14 free fermions in a dodecomino

· · · A ·
B C D E F
G H I J K
L · · · ·

A to L are unit squares. Spinless fermions fill the lowest 14 levels λₙ of the continuum −∇² in their union, which has hard walls. Bound each level and the total energy. Which level is sin πx sin πy?

Bounds are rounded outwards (lower ones down, upper ones up). Gaps and percentages come from the printed bounds.

With area 12, the Li–Yau bound on the sum is 2π×14²/12 ≥ 102.6. Cutting the region into rectangles, and freeing each side that isn't entirely wall, lowers every level. A rectangle's levels are π² times the sum of (half-waves/length)² along x and y:

piece | size | hard on | levels/π²
A | 1×1 | left, right, top | 1 + (1/2)² = 5/4; too high: 1 + (3/2)² = 13/4
BG | 1×2 | left, top | (1/2)² + (1/4)² = 5/16; (1/2)² + (3/4)² = 13/16; too high: (1/2)² + (5/4)² = 29/16
CDHI | 2×2 | bottom, top | 0 + (1/2)² = 1/4; (1/2)² + (1/2)² = 1/2; 0 + 1 = 1; (1/2)² + 1 = 5/4; 1 + (1/2)² = 5/4; too high: 1 + 1 = 2
EFJK | 2×2 | right, bottom | (1/4)² + (1/4)² = 1/8; (1/4)² + (3/4)² = 5/8; (3/4)² + (1/4)² = 5/8; (3/4)² + (3/4)² = 9/8; (1/4)² + (5/4)² = 13/8; (5/4)² + (1/4)² = 13/8; too high: (3/4)² + (5/4)² = 17/8
L | 1×1 | left, right, bottom | 1 + (1/2)² = 5/4; too high: 1 + (3/2)² = 13/4

Hard partitions raise every level:

piece | size | levels/π²
A, L | 1×1 | 1 + 1 = 2; too high: 1 + 2² = 5
BCDEFGHIJK | 5×2 | (1/5)² + (1/2)² = 29/100; (2/5)² + (1/2)² = 41/100; (3/5)² + (1/2)² = 61/100; (4/5)² + (1/2)² = 89/100; (1/5)² + 1 = 26/25; (2/5)² + 1 = 29/25; 1 + (1/2)² = 5/4; (3/5)² + 1 = 34/25; (4/5)² + 1 = 41/25; (6/5)² + (1/2)² = 169/100; 1 + 1 = 2; (7/5)² + (1/2)² = 221/100; too high: (1/5)² + (3/2)² = 229/100

Crouzeix–Raviart levels μₙ on triangles of diameter at most h give 1/λₙ ≤ 1/μₙ + (0.1893h)² (Liu). This proves λ₁₉ ≥ 26.4, which lets the Lehmann–Goerisch method turn 18 piecewise polynomial Ritz functions into lower bounds. Level by level, there are four lower bounds and two upper ones:

n | ≥ cut | ≥ enclosing 5×4 box | ≥ Liu | ≥ Lehmann | ≤ Ritz | ≤ partitioned
1 | 1.23 | 1.01 | 2.70 | 2.72158 | 2.72160 | 2.87
2 | 2.46 | 2.19 | 3.80 | 3.83121 | 3.83123 | 4.05
3 | 3.08 | 2.86 | 5.81 | 5.85556 | 5.85557 | 6.03
4 | 4.93 | 4.04 | 8.33 | 8.41793 | 8.41795 | 8.79
5 | 6.16 | 4.16 | 8.98 | 9.11094 | 9.11099 | 10.27
6 | 6.16 | 5.94 | 10.21 | 10.34667 | 10.34672 | 11.45
7 | 8.01 | 6.02 | 11.51 | 11.63887 | 11.63892 | 12.34
8 | 9.86 | 6.93 | 12.53 | 12.68947 | 12.68953 | 13.43
9 | 11.10 | 7.13 | 14.25 | 14.46872 | 14.46880 | 16.19
10 | 12.33 | 8.78 | 14.45 | 14.65457 | 14.65467 | 16.68
11 | 12.33 | 9.10 | 16.46 | 16.70354 | 16.70381 | 19.74
12 | 12.33 | 10.26 | 16.61 | 16.89181 | 16.89196 | 19.74
13 | 12.33 | 10.48 | 19.35 | 19.73919 | 19.73922 | 19.74
14 | 16.03 | 11.44 | 21.30 | 21.68238 | 21.68546 | 21.82

Below, bracketing sums the cut and partitioned columns, and the finer Liu row and the last row sum theirs. The other rows are separate runs. Rows with a polynomial degree use Lehmann–Goerisch and Ritz, on meshes that are plain or graded towards the re-entrant corners. Liu's totals are compared with the last upper bound.

method | size | total ≥ | total ≤ | gap/upper | time
bracketing | 5 and 3 pieces | 118 | 184 | 36% | –
Liu, h = 0.50 | 270 edges | 138.1 | – | 18% | 30 ms
Liu, h = 0.13 | 4536 edges | 166.2 | – | 1.5% | 0.3 s
degree 2 | 79 functions | no bound, as Ritz value 18 is 29.13 | 181.7 | – | 4 ms
degree 3 | 190 functions | 165.6 | 169.7 | 2.4% | 10 ms
degree 3, graded | 496 functions | 167.3 | 169.3 | 1.2% | 30 ms
degree 5, graded | 2296 functions | 168.7524 | 168.7565 | 0.0024% | 0.1 s

The function sin πx sin πy vanishes on every grid line, so 2π² = 19.739… is an exact level. Only the enclosure of λ₁₃ contains it, so it is that level, and simple. It has 12 nodal domains, where Courant's theorem allows 13.